Barta's bound for the Heisenberg model on a pair of 8-rings joined by one bond

For 16 spins 1/2, H = Σ Sᵢ·Sⱼ over 17 bonds: the path 1–2–…–8, the path 9–10–…–16, 1–8, 1–9, 9–16. Bound the lowest energy E with total Sᶻ = 0, and the step from E to the lowest energy with Sᶻ = 1.

Bounds are rounded outwards (lower ones down, upper ones up) unless marked “about”. Errors and the step's range come from the printed bounds.

Rotating the sublattice {1,3,5,7,10,12,14,16} by π about z (Marshall) makes every exchange element −1/2, so E ≥ min Hψ/ψ for any ψ > 0 on the 12,870 configurations with 8 spins down. By Lieb–Mattis the ground state has spin (8 − 8)/2 = 0, so E is its energy. If a counts antiparallel bonds, ψ = 1 has Hψ/ψ = 4.25 − a. As a is at most 17 and averages 17×2×8×8/(16×15) = 136/15, −12.75 ≤ E ≤ −4.816.

Take ψ = tᵃ with t = 1.39. Exchanging an antiparallel bond's spins adds −½t^(the change in a) to the diagonal energy. The worst configuration at each a:
a | configurations | down spins of the worst | Hψ/ψ
17 | 2 | {2,4,6,8,9,11,13,15} | −4.25 − ½(12t⁻² + 4t⁻³ + t⁻⁴) ≥ −8.235
16 | 2 | {1,3,5,7,9,11,13,15} | −3.75 − ½(4t⁻¹ + 12t⁻²) ≥ −8.295
15 | 48 | {2,4,6,8,9,10,13,15} | −3.25 − ½(t² + 1 + t⁻¹ + 10t⁻² + 2t⁻³) ≥ −8.036
14 | 48 | {1,3,5,7,9,10,12,14} | −2.75 − ½(t³ + 2 + 2t⁻¹ + 9t⁻²) ≥ −8.142
13 | 632 | {1,2,4,6,8,11,13,15} | −2.25 − ½(t⁴ + 4 + 8t⁻²) ≥ −8.187
12 | 600 | {1,3,5,7,9,10,13,14} | −1.75 − ½(t³ + 3t² + 2t⁻¹ + 6t⁻²) ≥ −8.264
11 | 1968 | {1,2,4,6,8,11,12,15} | −1.25 − ½(t⁴ + 2t² + 4 + 4t⁻²) ≥ −8.084
10 | 1840 | {1,2,5,6,9,10,12,14} | −0.75 − ½(2t³ + 3t² + 2 + 3t⁻²) ≥ −8.111
9 | 2700 | {1,2,4,5,8,11,12,15} | −0.25 − ½(t⁴ + 4t² + 4) ≥ −7.981
8 | 2340 | {1,2,5,6,9,10,13,14} | 0.25 − ½(2t³ + 6t²) ≥ −8.232
7 | 1232 | {1,2,4,5,8,11,12,13} | 0.75 − ½(t⁴ + 4t² + 2) ≥ −5.981
6 | 1008 | {1,2,5,6,9,10,11,12} | 1.25 − ½(2t³ + 4t²) ≥ −5.300
5 | 280 | {1…5,8,11,12} | 1.75 − ½(t⁴ + 4t²) ≥ −3.981
4 | 168 | {1…6,9,10} | 2.25 − ½(2t³ + 2t²) ≥ −2.368
1 | 2 | {1…8} | 3.75 − ½(t⁴) ≥ 1.883
So E ≥ −8.295. Raising t worsens the row a = 12, and lowering it a = 16. Numerically, those values of a hold 14% and 2.8% of the true state's weight.

For comparison, H is the sum of the stars of 2 and 3 bonds around {1,3,5,7,10,12,14,16}, with the minima −(2 + 2)/4 and −(3 + 2)/4, so E ≥ −7×1 − 1.25 = −8.25.

The eigenvector certifies −7.41321 ≤ E ≤ −7.41320. Barta's and Rayleigh's bounds, each optimized, with parameters counted after symmetry and errors relative to that upper end:
  tᵃ (1 parameter): −8.277 (12%) and −7.048 (4.9%)
  a factor per bond (5 parameters): −8.201 (11%) and −7.093 (4.3%)
  + pairs at distance 2 (11 parameters): −8.149 (9.9%) and −7.228 (2.5%)
  + all pairs (26 parameters, 0.2 s): −7.576 (2.2%) and −7.4072 (0.081%)
Rayleigh's best t is about 1.694, and at its unrounded value Barta's bound is about −13.2.

With 7 spins down, such functions give [−7.236, −7.002]. So by them alone the singlet–triplet gap lies between −7.236 + 7.4072 = 0.1712 and −7.002 + 7.576 = 0.574. That sector's eigenvector certifies [−7.01678, −7.01677], and the two eigenvectors narrow the difference to [0.39642, 0.39644].